How many s, p, d and f electrons does Ir³⁹⁺ have?

Ir³⁹⁺ (strontium-like iridium) has 38 electrons and a fixed nucleus, with H = Σᵢ(−½∇ᵢ² − 77/rᵢ) + W (continuum, nonrelativistic, atomic units), where W sums 1/rᵢⱼ over 703 pairs. Let n count the electrons with orbital angular momentum l. Bound ⟨n⟩ in an exact ground state, of energy E.

Bounds are rounded outwards (lower ones down, upper ones up). The gap and percentages come from the printed numbers.

The Hartree–Fock determinant [Kr] 4d² ³F gives E ≤ −15874. So for any number t, a lower bound L on H + tn gives, in the ground state, t⟨n⟩ ≥ L − E ≥ L + 15874. Smearing the 38 electrons to Gaussians of width s lowers their repulsion, and their difference from a screening charge (charges q shaped like exp(−r²/a²)) has a positive Coulomb energy. Dropping that square gives Onsager's inequality W ≥ Σᵢu(rᵢ) − D, with u(r) = maxₛ[Σq erf(r/√(a² + s²))/r − 1/(√(2π)s)] and D = ΣΣqq′/√(π(a² + a′²)). That leaves independent electrons, whose lowest levels we add up. At t = 0, (q, a) = (1.7, 0.019), (5.7, 0.053), (16.8, 0.14), (13.7, 0.34) gives D ≤ 3513.41 (the unrounded sum of self-energies near 60.7, 245, 804, 220 and cross terms near 194, 228, 77.2, 722, 256, 706). At a few radii, with one term for each Gaussian and the smeared electron's self-energy last, adding the terms as rounded:

r | best s | u(r) | screened charge 77 − ru
0.01 | 0.013 | 78 + 117 + 135 + 45 − 31 = 344 | 73.6
0.02 | 0.015 | 64 + 112 + 134 + 45 − 27 = 328 | 70.4
0.05 | 0.025 | 33.2 + 88.1 + 128.0 + 45.0 − 16.0 = 278.3 | 63.1
0.1 | 0.039 | 17.0 + 55.2 + 112.5 + 43.9 − 10.2 = 218.4 | 55.2
0.2 | 0.068 | 8.5 + 28.5 + 78.2 + 40.1 − 5.9 = 149.4 | 47.1
0.5 | 0.18 | 3.40 + 11.40 + 33.54 + 25.59 − 2.22 = 71.71 | 41.1
1 | 0.43 | 1.70 + 5.69 + 16.77 + 13.56 − 0.93 = 36.79 | 40.2

Lower bounds on the filled levels of −½∇² − 77/r + u are 1s² −2636.01, 2s² −497.09, 2p⁶ −481.60, 3s² −165.13, 3p⁶ −157.82, 3d¹⁰ −144.07, 4s² −76.58, 4p⁶ −73.32, 4d² −67.42, so E ≥ −12601.60 − 3513.41 ≥ −16116. That gap, 242 or 1.5% of the upper bound's size, gets divided by t, so t can't be small, while a large t distorts the atom.

The term tn shifts every level of one l by t, so t > 0 bounds the count from below and t < 0 from above. Each time the screening is refitted and the levels are refilled. An l that the determinant leaves empty is only lowered. The table has the best t of a round series, and, if that gives information, a smaller and a larger one.

l | t | L | count
s | 150 | −15301 | ≥ 3.8
s | 300 | −14701 | ≥ 3.9
s | 700 | −13626 | ≥ 3.2
s | −30 | −16368 | ≤ 16.5
s | −70 | −16853 | ≤ 14.0
s | −150 | −18138 | ≤ 15.1
p | 50 | −15480 | ≥ 7.8
p | 100 | −14899 | ≥ 9.7
p | 200 | −14296 | ≥ 7.8
p | −50 | −17095 | ≤ 24.5
p | −100 | −18195 | ≤ 23.3
p | −200 | −21102 | ≤ 26.2
d | 30 | −15801 | ≥ 2.4
d | 70 | −15401 | ≥ 6.7
d | 150 | −15202 | ≥ 4.4
d | −50 | −17062 | ≤ 23.8
d | −100 | −18062 | ≤ 21.9
d | −200 | −20649 | ≤ 23.9
f | −30 | −16287 | ≤ 13.8
f | −70 | −16687 | ≤ 11.7
f | −150 | −17986 | ≤ 14.1

With the s levels raised by 300, (q, a) = (1.7, 0.019), (5.5, 0.054), (14.9, 0.13), (15.9, 0.34) gives D ≤ 3431.45 and, per electron, the lower bounds 1s² −2340.56, 2p⁶ −484.86, 2s² −200.16, 3p⁶ −160.06, 3d¹⁰ −146.47, 4p⁶ −74.00, 4d⁶ −68.15, so H + tn ≥ −11268.56 − 3431.45 ≥ −14701. Compared with t = 0, the filling has 4 more in 4d, with 2 fewer in 3s and 2 fewer in 4s. Hence the s count is ≥ (−14701 + 15874)/300 ≥ 3.9.

With the p levels lowered by 100, (q, a) = (1.9, 0.02), (6.7, 0.058), (19.2, 0.16), (9.9, 0.46) gives D ≤ 3375.18 and, per electron, the lower bounds 1s² −2640.87, 2p⁶ −586.26, 2s² −501.71, 3p⁶ −261.58, 4p⁶ −175.72, 3s² −168.80, 3d¹⁰ −148.07, 5p⁴ −143.65, so H + tn ≥ −14819.42 − 3375.18 ≥ −18195. Compared with t = 0, the filling has 4 more in 5p, with 2 fewer in 4s and 2 fewer in 4d. Hence the p count is ≤ (−18195 + 15874)/(−100) ≤ 23.3.

With the d levels lowered by 100, (q, a) = (1.7, 0.019), (6, 0.055), (16.3, 0.14), (13.9, 0.33) gives D ≤ 3540.41 and, per electron, the lower bounds 1s² −2635.69, 2s² −495.97, 2p⁶ −480.52, 3d¹⁰ −243.22, 4d¹⁰ −167.06, 3s² −164.43, 3p⁶ −157.11, so H + tn ≥ −14520.76 − 3540.41 ≥ −18062. Compared with t = 0, the filling has 8 more in 4d, with 2 fewer in 4s and 6 fewer in 4p. Hence the d count is ≤ (−18062 + 15874)/(−100) ≤ 21.9.

Taking the best rows, and that each count lies between 0 and 38:

l | determinant | certified
s | 2 + 2 + 2 + 2 | 3.9 to 14.0
p | 6 + 6 + 6 | 9.7 to 23.3
d | 10 + 2 | 6.7 to 21.9
f | 0 | 0.0 to 11.7

The lower bounds account for 20.3 of the 38 electrons, or 53%. The table shows a positive mean count for s, p and d, and leaves that open for f.